Rydberg blockade on a 17-site patch of the maple-leaf lattice, at detuning Δ = 1

17 atoms sit on a triangular grid of spacing 1 (dots are empty):
 .   .   .   1   .
   2   3   4   5
 .   6   7   8   .
   9   .  10  11
12  13  14  15  16
   .   .  17   .
A radius of 1.9 blockades 52 pairs. No such pair may be doubly excited. In units of half the Rabi frequency, H = −Σ σˣᵢ − Δk on the allowed configurations, where k counts excited atoms and Δ = 1. Bound the lowest energy E₀.

Bounds, including those on Hψ/ψ, ⟨k⟩ and the cliques' levels, are rounded outwards (lower ones down, upper ones up). Widths come from the printed bounds.

Keeping the blockade only inside the cliques {1,4,5,8}, {2,3,6,7}, {9,12}, {10,13,14,17}, {11,15,16} enlarges the space, which can only lower the energy. Each clique is then a superatom whose drive grows as √size, with lowest level −(1 + √(1 + 4×4))/2 > −2.562, −(1 + √(1 + 4×3))/2 > −2.303 and −(1 + √(1 + 4×2))/2 = −2, so E₀ ≥ −3×2.562 − 2.303 − 2 = −11.989.

Off-diagonal elements are ≤ 0, so E₀ ≥ min Hψ/ψ for any ψ > 0 (Barta). The N(k) configurations with k excitations leave at most F(k) atoms free to be excited. Take ψ = 0.72ᵏ. Then Hψ/ψ (last column) is lowest for an excited set that leaves the most free:
k | N | such a set | its free atoms | F | −k/0.72 − k − 0.72F ≥
0 | 1 | {} | {1…17} | 17 | −12.24
1 | 17 | {12} | {1…8,10,11,14,15,16,17} | 14 | −12.47
2 | 84 | {2,12} | {1,4,5,8,10,11,14,15,16,17} | 10 | −11.98
3 | 146 | {12,14,16} | {1…6,8} | 7 | −12.21
4 | 82 | {2,12,14,16} | {1,4,5,8} | 4 | −12.44
5 | 11 | {1,2,11,12,17} | {} | 0 | −11.95
So this ψ gives E₀ ≥ −12.47. From above, ψ = 0.7ᵏ weights the rows by N×0.49ᵏ ≈ 1, 8.33, 20.2, 17.2, 4.73, 0.311. The unrounded weights give ⟨k⟩ ≥ 2.333, so E₀ ≤ −(1 + 2/0.7)⟨k⟩ ≤ −8.99.

Now let ψ be any function of k. Barta gives E₀ ≥ −12.22 if every ratio r(k) = ψ(k+1)/ψ(k) has F(k)r(k) ≤ 12.22 − k − k/r(k−1). Rounding each down:
  r(0) = 12.22/17 → 0.7188
  r(1) = (12.22 − 1 − 1/0.7188)/14 → 0.702
  r(2) = (12.22 − 2 − 2/0.702)/10 → 0.737
  r(3) = (12.22 − 3 − 3/0.737)/7 → 0.7356
  r(4) = (12.22 − 4 − 4/0.7356)/4 → 0.6955
and finally 12.22 − 5 − 5/0.6955 ≈ 0.031 ≥ 0. This is a tridiagonal eigenproblem with squared off-diagonals (k+1)F(k) = 17, 28, 30, 28, 20. Rayleigh's upper bound replaces F(k) by its mean (k+1)N(k+1)/N(k), giving 17, 2²×84/17 ≈ 19.8, 3²×146/84 ≈ 15.6, 4²×82/146 ≈ 8.99, 5²×11/82 ≈ 3.35.

Barta's and Rayleigh's bounds, each optimized separately, with parameters counted after symmetry and widths relative to the 4.685 that driving provably gains below −5:
  ψ(k), from the two tridiagonal eigenvalues (5 parameters): [−12.2160, −9.0939], 67%
  a factor per excited atom (17 parameters): [−11.4015, −9.6085], 38%
  × a function of k (21 parameters): [−10.7929, −9.6238], 25%
  × a factor per free atom (37 parameters, 0.1 s): [−9.9114, −9.6791], 5.0%
  × pair factors at distance 2 in the blockade graph (94 parameters, 0.2 s): [−9.7740, −9.6827], 1.9%
  eigenvector (all 341 configurations): [−9.6851, −9.6850]

Elsewhere ψ(k) gives [−3.63, −3.22] at Δ = −4, [−9.31, −7.03] at Δ = 0, [−15.74, −12.14] at Δ = 2 and [−100.99, −100.16] at Δ = 20. For large Δ the ends approach −5Δ − 20/Δ and −5Δ − 3.35/Δ.